Casimir bounds for Cu₈ as a pair of butterflies linked at the bodies

All 8 sites are Cu²⁺ (s = 1/2). H = Σ J Sᵢ·Sⱼ over 12 bonds (model values, cm⁻¹):
J = 100 on 1–5, 2–6
J = 30 on 1–2, 1–3, 1–4, 2–3, 2–4, 5–6, 5–7, 5–8, 6–7, 6–8
Bound E₀, the lowest of its 256 energies, by splitting H into solvable pieces.

Bounds are rounded outwards (lower ones down, upper ones up). Gaps, the slack and its shares come from the printed numbers.

If H is a sum of pieces, E₀ is at least the sum of their lowest eigenvalues. S(A) sums the spins on the sites A, so S(A)² = Σ s(s+1) + 2Σ Sᵢ·Sⱼ. Two such spins of sizes a and b, coupled to c (written a ⊗ b → c), have S(A)·S(B) = [c(c+1) − a(a+1) − b(b+1)]/2. Images are under the 16 symmetries generated by (7 8), (3 4), (1 2)(5 6) and (1 5)(2 6)(3 7)(4 8).

Minimizing each bond, E₀ ≥ −10×30×(1/2)×(1/2 + 1) − 2×100×(1/2)×(1/2 + 1) = −375. That would need S₁·S(2,3,4,5) = −4×0.75 = −3, below its minimum −1.5.

A star is a site with some of its neighbours. A linear program shares the couplings among stars:
  15 S₁·S(2,3,4,5) ≥ −15×(1/2)×(2 + 1) = −22.5; likewise S₂·S(1,3,4,6), S₅·S(1,6,7,8) and S₆·S(2,5,7,8)
  15 S₁·S(3,4,5) ≥ −15×(1/2)×(3/2 + 1) = −18.75; likewise S₂·S(3,4,6), S₅·S(1,7,8) and S₆·S(2,7,8)
  40 S₁·S₅ ≥ −40×(1/2)×(1/2 + 1) = −30; likewise S₂·S₆
Pairs in several pieces get their full J: 2×15 = 30 on 1–2, 1–3; 40 + 4×15 = 100 on 1–5 (and pairs equivalent by symmetry). So E₀ ≥ −4×22.5 − 4×18.75 − 2×30 = −225. Triangles such as S(1,2,3)² gain nothing. Bicliques such as S(1,2)·S(3,4) gain nothing.

S(A)², S(B)² and S(A)·S(B) commute, so mixed pieces are solvable too, bonded or not:
  30 S(1,2)·S(3,4,5,6) + 45 S(1,2)² is least at 1 ⊗ 2 → 1: 30×(−3) + 45×2 = 0 [2 images]
  −60 S(1,5)·S(2,6) + 15 S(1,5)² + 15 S(2,6)² is least at 1 ⊗ 1 → 2: −60×1 + 15×2 + 15×2 = 0
  10 S₁·S₅ ≥ −10×(1/2)×(1/2 + 1) = −7.5; likewise S₂·S₆
Pairs in several pieces get their full J: 90 − 60 = 30 on 1–2; 3×30 + 10 = 100 on 1–5; 2×30 − 60 = 0 on 1–6 (and pairs equivalent by symmetry). Subtract the squares' s(s+1) terms, 240×0.75 = 180. So E₀ ≥ −2×7.5 − 180 = −195.

Any state's mean energy bounds E₀ from above. A collinear state with 3, 4, 5, 6 down frustrates 1–2, 5–6 and gives −2×25 − 8×7.5 + 2×7.5 = −95. In a coupled state Sᵢ acts as gᵢS(A) (projection theorem), with g = 1 at first. Joining A to B adds the energy K times the product S(A)·S(B), where K = Σ J gᵢgⱼ over the bonds between them:
  Align S(3,6) to 1: g = 1/2.
  Align S(4,5) to 1: g = 1/2.
  Align S(7,8) to 1: g = 1/2.
  S₂ with S(3,6), 1/2 ⊗ 1 → 1/2: product (0.75 − 0.75 − 2)/2 = −1, K = 30×(1/2) + 100×(1/2) = 65, energy −65; g scales by (0.75 − 1)/0.75 = −1/3 and 4/3.
  S₁ with S(4,5), 1/2 ⊗ 1 → 1/2: product (0.75 − 0.75 − 2)/2 = −1, K = 30×(1/2) + 100×(1/2) = 65, energy −65; g scales by (0.75 − 1)/0.75 = −1/3 and 4/3.
  S(1,4,5) with S(2,3,6), 1/2 ⊗ 1/2 → 1: product (2 − 0.75 − 0.75)/2 = 0.25, K = 30×(−1/3)×(−1/3) + 2×30×(−1/3)×(2/3) + 30×(2/3)×(2/3) = 10/3, energy 5/6; g scales by 1/2 and 1/2.
  S(1…6) with S(7,8), 1 ⊗ 1 → 0: product (0 − 2 − 2)/2 = −2, K = 4×30×(1/3)×(1/2) = 20, energy −40.
So E₀ ≤ −2×65 + 5/6 − 40 = −1015/6, with S = 0.

method | certified E₀ | relative gap to −183.32
12 bonds | ≥ −375.00 | 105%
+ 48 stars | ≥ −225.00 | 23%
+ 4 triangles | ≥ −225.00 | 23%
+ 3 bicliques | ≥ −225.00 | 23%
5 pieces as above | ≥ −195.00 | 6.4%
SDP, ⟨O†O⟩ ≥ 0 for O linear in the spins (7 moments, <0.1 s) | ≥ −285.01 | 55%
SDP, O quadratic (38 moments, <0.1 s) | ≥ −183.45 | 0.071%
collinear | ≤ −95.00 | 48%
coupled | ≤ −169.16 | 7.7%
diagonalization (blocks ≤ 28, <0.1 s) | −183.33 to −183.32 | 0

Uncertified ⟨Sᵢ·Sⱼ⟩, averaged over images, in the ground state (coupled state in brackets): 0.035 (0.069) on 1–2, −0.252 (−0.306) on 1–3, −0.624 (−0.500) on 1–5. The last split's slack, −183.32 + 195 = 11.68, divides among its pieces by how far their means in that state (from unrounded correlations) exceed their minima:
piece | mean | minimum | share with images
−60 S(1,5)·S(2,6) + 15 S(1,5)² + 15 S(2,6)² | 6.85 | 0 | 59%
10 S₁·S₅ | −6.24 | −7.5 | 22%
30 S(1,2)·S(3,4,5,6) + 45 S(1,2)² | 1.16 | 0 | 20%
Rounding makes the shares total 101%.

Diagonalization finds S = 0 for the ground state. It puts other total spins, led by 1, above −175.82, so at least 7.5 cm⁻¹ higher.